A lower bound from overlapping impurity models for a 12-site piece of the triangular lattice in the attractive Hubbard model

The sites, with one orbital each, lie on a triangular grid:

   1   2   3   4
 5   6       7   8
   9  10          11  12

The 17 nearest-neighbour bonds are 1–2–3–4, 5–6, 7–8, 9–10, 11–12, 1–5, 1–6, 2–6, 3–7, 4–7, 4–8, 5–9, 6–9, 6–10 and 8–11. The Hamiltonian is H = −t Σ hᵢⱼ + U Σ nᵢ↑nᵢ↓, where hᵢⱼ = Σσ (c†ᵢσ cⱼσ + h.c.) hops along a bond. Here t = 1 and U = −3, so energies are in units of t.

We bound E₀, the lowest energy of this finite lattice model with eight electrons, by writing H as small impurity models plus free electrons.

Bounds are rounded outwards (lower ones down, upper ones up, after a tiny safety margin that can shift even round values). Gaps and their percentages come from the printed numbers.

The one-electron levels are −3.274, −2.686, −1.343, −1, −0.335, 0.176, 0.796, 1, 1.271, 1.534, 1.749 and 2.111, so eight free electrons close a shell below a gap of 0.665. The best determinant found gives −21.142 and a Lanczos vector of spin 0 over 245,025 determinants gives E₀ ≤ −22.209. The difference, 1.067, serves as the correlation energy.

Let P be the spin-summed density matrix of free electrons at a temperature τ. For τ = 0.5, the best of seven tried for single sites, the chemical potential is −0.70 and the occupations, each rounded from its full value, are 1.99, 1.96, 1.57, 1.29, 0.65, 0.30, 0.10, 0.06, 0.04, 0.02 and 0.01 (×2). In P, site i is tied to just one other orbital, its bath fᵢ ∝ Σ Pᵢⱼcⱼ over j ≠ i. Since −3n↑n↓ = −1.5(n − 1)² − 1.5(n − 1), we take from H, for each site, the two-orbital piece −1.5(nᵢ − 1)² − vΣσ(c†ᵢσfᵢσ + h.c.) + a(nᵢ − 1) + b(Σσ f†ᵢσfᵢσ − 1), with fᵢ normalized. What remains has no interaction, and the lowest energies of all the parts add up to a lower bound, although the fᵢ overlap. A piece's lowest energy is taken over all electron numbers. Below, fᵢ is row i of 100P, rounded and without its smallest entries, for the first of the equivalent sites; v, a and b are tuned; and the slack is the piece's mean in the symmetry-averaged trial state less its bound.

sites | fᵢ ∝ | v | a | b | energy ≥ | slack
1 | 48c₂ + 42c₆ + 39c₅ − 9c₁₀ + 8c₃ − 5c₄ − 5c₇ − 3c₈ | 0.58 | 0.41 | 0.26 | −2.1701 | 0.094
2 | 48c₁ + 42c₃ + 35c₆ − 10c₈ − 10c₉ + 7c₅ − 5c₁₀ + 4c₄ + 4c₇ − 4c₁₁ | 0.47 | 0.24 | 0.21 | −1.9542 | 0.115
3 | 44c₄ + 44c₇ + 42c₂ − 11c₁₁ + 9c₈ + 8c₁ − 8c₅ − 8c₉ − 6c₁₂ + 4c₆ − 4c₁₀ | 0.59 | 0.22 | 0.09 | −2.1677 | 0.086
4, 7 | 56c₇ + 44c₃ + 44c₈ − 6c₁₂ − 5c₁ + 4c₂ + 4c₁₁ − 3c₆ | 0.76 | 0.51 | 0.26 | −2.4907 | 0.052
5 | 42c₆ + 39c₁ + 38c₉ + 10c₁₀ − 8c₃ + 7c₂ + 3c₈ | 0.47 | 0.29 | 0.17 | −1.9771 | 0.069
6 | 44c₉ + 42c₁ + 42c₅ + 38c₁₀ + 35c₂ + 4c₃ − 3c₄ − 3c₇ | 1.24 | 0.12 | −0.38 | −3.4254 | 0.081
8 | 45c₁₁ + 44c₄ + 44c₇ + 16c₁₂ − 10c₂ + 9c₃ − 3c₁ + 3c₅ + 3c₉ | 0.56 | 0.15 | 0.05 | −2.1107 | 0.092
9 | 51c₁₀ + 44c₆ + 38c₅ − 10c₂ − 8c₃ + 3c₈ | 0.57 | 0.34 | 0.27 | −2.1208 | 0.090
10 | 51c₉ + 38c₆ + 10c₅ − 9c₁ − 5c₂ − 4c₃ | 0.46 | 0.35 | 0.15 | −2.0024 | 0.063
11 | 57c₁₂ + 45c₈ − 11c₃ − 4c₂ + 4c₄ + 4c₇ | 0.57 | 0.28 | 0.33 | −2.1178 | 0.063
12 | 57c₁₁ + 16c₈ − 6c₃ − 6c₄ − 6c₇ | 0.39 | 0.28 | 0.12 | −1.9001 | 0.039

The 12 pieces add up to at least −26.9277. H's one-body matrix less theirs has eigenvalues e = −1.513, −1.220, −0.649, −0.635, −0.634, −0.633, −0.604, −0.481, −0.145, 0.007, 0.321 and 0.697, and the remainder is Σ e(n − 1) over those orbitals, plus (U/2)(8 − 12) = 6. With 8 electrons Σ e(n − 1) is at least −2.545, so E₀ ≥ 6 − 2.545 − 26.9277 = −23.4727. The 12 pieces' slacks add up to 0.896, which is 71% of the 1.2637 between this and the upper bound. The pieces take so much hopping that the gap at the Fermi level shrinks from 0.665 to almost nothing in the remainder.

With P unrounded, τ sets how far the baths reach. A piece can also be a bond with its baths (orthogonalized to it and each other), any one-body terms and tuned shares of U. Each bound is found and verified in about 0.2 s for sites and 1.5 s for bonds, and gaps are shares of the correlation energy.

τ | neighbours' share of Σ Pᵢⱼ², i ≠ j | E₀ ≥ from 12 sites | gap | E₀ ≥ from 17 bonds | gap
0.1 | 84% | −24.146 | 182% | −22.983 | 73%
0.2 | 89% | −23.818 | 151% | −22.943 | 69%
0.3 | 92% | −23.611 | 131% | −22.870 | 62%
0.5 | 96% | −23.461 | 117% | −22.760 | 52%
0.7 | 98% | −23.522 | 123% | −22.697 | 46%
1 | 99% | −23.674 | 137% | −22.669 | 43%
2 | 99% | −23.861 | 155% | −22.741 | 50%

Without baths, the bounds and gaps are −28.607 (600%) for sites, −25.814 (338%) for bonds, −24.195 (186%) for triples and −23.402 (112%) for connected sets of four. At best, −22.669 ≤ E₀ ≤ −22.209. At other U, the best of those temperatures give:

U | best determinant | E₀ ≤ | τ | E₀ ≥ from sites | gap | τ | E₀ ≥ from bonds | gap
−0.5 | −17.3055 | −17.3401 | 0.1 | −17.4076 | 195% | 0.1 | −17.3654 | 73%
−1 | −18.012 | −18.151 | 0.1 | −18.416 | 191% | 0.1 | −18.246 | 68%
−2 | −19.480 | −20.017 | 0.3 | −20.813 | 148% | 0.7 | −20.339 | 60%
−4 | −23.102 | −24.710 | 0.7 | −26.315 | 100% | 1 | −25.275 | 35%
−8 | −35.346 | −37.039 | 2 | −38.868 | 108% | 2 | −37.668 | 37%